A quantum dot of ten unit cubes in two layers

Layer 1:
· · · A ·
· B C D E
F G H · ·

Layer 2:
· · · · ·
· · I · ·
· · J · ·

Layers are stacked along z, with x to the right and y up the page. Bound the lowest eigenvalue λ of the continuum −∇² in the union of A to J, with ψ = 0 on its surface. Where is the coarse lower bound's slack?

Bounds are rounded outwards (lower ones down, upper ones up). Gaps come from the printed bounds.

Enlarging the dot lowers λ, so the enclosing 5×3×2 box gives λ ≥ π²(1/25 + 1/9 + 1/4) ≥ 3.958. The ball of the same volume 10, with a radius just under 1.3366, lies lower too (Faber–Krahn), so λ ≥ π²/1.3366² ≥ 5.524. Along a wall-to-wall chord of length ℓ, the kinetic energy is at least π²/ℓ² per unit probability. Summed over the axis-parallel chords through a point, 1/ℓ² is 1/16 + 1/4 + 1/4 = 9/16 in C; 1/9 + 1/4 + 1/4 = 11/18 in H; 1/16 + 1/4 + 1 = 21/16 in B and D; 1/9 + 1/4 + 1 = 49/36 in G; 1/4 + 1/4 + 1 = 3/2 in I and J; 1/16 + 1 + 1 = 33/16 in E; and no less in A and F. So λ ≥ 9π²/16 ≥ 5.551.

A plane section, which costs at least its own lowest level (certified separately), can replace two of the chords. Each cube then pays for its section and for the chord normal to it.

normal | sections and their lower bounds | a cheapest cube | λ ≥
x | CHIJ 4.93; AD, BG 12.33; E, F 19.73 | C: 4.93 + π²/16 | 5.54
y | BCDEI 8.03; FGHJ 9.35; A 19.73 | B: 8.03 + π²/4 | 10.49
z | ABCDEFGH 4.46; IJ 12.33 | C: 4.46 + π²/4 | 6.92

The inscribed 2×2×1 box BCGH gives λ ≤ 3π²/2 ≤ 14.81. A better trial state mixes the normalized ground states of four boxes, each extended by zero: u₁ on BCGH (2×2×1, level 14.81), u₂ on CHIJ (1×2×2, level 14.81), u₃ on BCDE (4×1×1, level 20.36) and u₄ on FGH (3×1×1, level 20.84). Where they overlap, (∫uᵢuⱼ, ∫∇uᵢ·∇uⱼ) is (0.360, 2.67) for u₁u₂; (0.360, 4.67) for u₁u₃; (0.486, 6.54) for u₁u₄; (0.208, 1.16) for u₂u₃; (0.129, 0.779) for u₂u₄. These are rounded to the safe side, and ψ = 9u₁ + 10u₂ + 2u₃ + u₄ has ∫ψ² ≥ 283.408 and ∫|∇ψ|² ≤ 3611.31, so λ ≤ 12.75.

Hersch's method gives each shared face its own number p, and adds p∫ψ² over that face to the energy on one side and −p∫ψ² on the other, which changes nothing in total. Each cube then separates into intervals with these Robin coefficients at their ends (∞ at walls), and λ is at least the lowest cube's level. The table gives each interval's two coefficients and its ground state, with rounded constants and coordinates measured within the cube, and adds up the exact levels, each rounded down.

cube | x ends: ground state | y | z | level ≥
A | (∞, ∞): sin(πx) | (−3, ∞): sinh(2.98(1−y)) | (∞, ∞): sin(πz) | 9.86 − 8.91 + 9.86 = 10.81
B | (∞, −1.4): sinh(1.14x) | (−0.1, ∞): sin(1.50(1−y)) | (∞, ∞): sin(πz) | −1.31 + 2.26 + 9.86 = 10.81
C | (1.4, 2.2): cos(1.64x − 0.71) | (0.4, ∞): sin(1.79(1−y)) | (∞, 1.6): sin(2.20z) | 2.68 + 3.20 + 4.83 = 10.71
D | (−2.2, 3): sinh(2.19(1−x) + 0.93) | (∞, 3): sin(2.46y) | (∞, ∞): sin(πz) | −4.81 + 6.03 + 9.86 = 11.08
E | (−3, ∞): sinh(2.98(1−x)) | (∞, ∞): sin(πy) | (∞, ∞): sin(πz) | −8.91 + 9.86 + 9.86 = 10.81
F | (∞, −3): sinh(2.98x) | (∞, ∞): sin(πy) | (∞, ∞): sin(πz) | −8.91 + 9.86 + 9.86 = 10.81
G | (3, −1.4): sinh(1.33x + 0.47) | (∞, 0.1): sin(1.63y) | (∞, ∞): sin(πz) | −1.76 + 2.66 + 9.86 = 10.76
H | (1.4, ∞): sin(2.15(1−x)) | (∞, −0.4): sin(1.26y) | (∞, 1.3): sin(2.12z) | 4.61 + 1.59 + 4.49 = 10.69
I | (∞, ∞): sin(πx) | (0.3, ∞): sin(1.74(1−y)) | (−1.6, ∞): sinh(1.43(1−z)) | 9.86 + 3.03 − 2.04 = 10.85
J | (∞, ∞): sin(πx) | (∞, −0.3): sin(1.35y) | (−1.3, ∞): sinh(0.978(1−z)) | 9.86 + 1.82 − 0.96 = 10.72

Hence λ ≥ 10.69, set by H, which beats the planes' 10.49. Subdividing tightens this. Each row below uses the optimal p on its grid for the lower bound, and Rayleigh–Ritz with piecewise triquadratic functions for the upper one. Graded parts grow as 1:3:5 from both ends.

parts per side | numbers p | functions | lower | upper | gap/upper | time
1 | 11 | 23 | 10.76 | 12.00 | 10% | 10 ms
2 equal | 164 | 375 | 11.02 | 11.79 | 6.5% | 40 ms
4 equal | 1616 | 3983 | 11.32 | 11.70 | 3.2% | 0.3 s
4 graded | 1616 | 3983 | 11.42 | 11.68 | 2.2% | 0.3 s
6 graded | 5796 | 14663 | 11.53 | 11.66 | 1.1% | 2.0 s

With undivided cubes, the best p makes all 10 levels equal, and their Lagrange multipliers act as probabilities. On the best trial state the 10 inequalities have a total slack of 11.66 − 10.76 ≈ 0.90. The shares, uncertified, are:

cube | multiplier | trial probability | slack
C | 35.7% | 36.1% | 49.1%
H | 25.2% | 27.6% | 27.6%
I | 10.2% | 9.6% | 3.8%
G | 8.9% | 8.5% | 4.7%
B | 7.6% | 8.4% | 4.0%
J | 8.6% | 8.2% | 3.2%
D | 3.3% | 1.5% | 7.2%
the other three together | 0.5% | 0.1% | 0.4%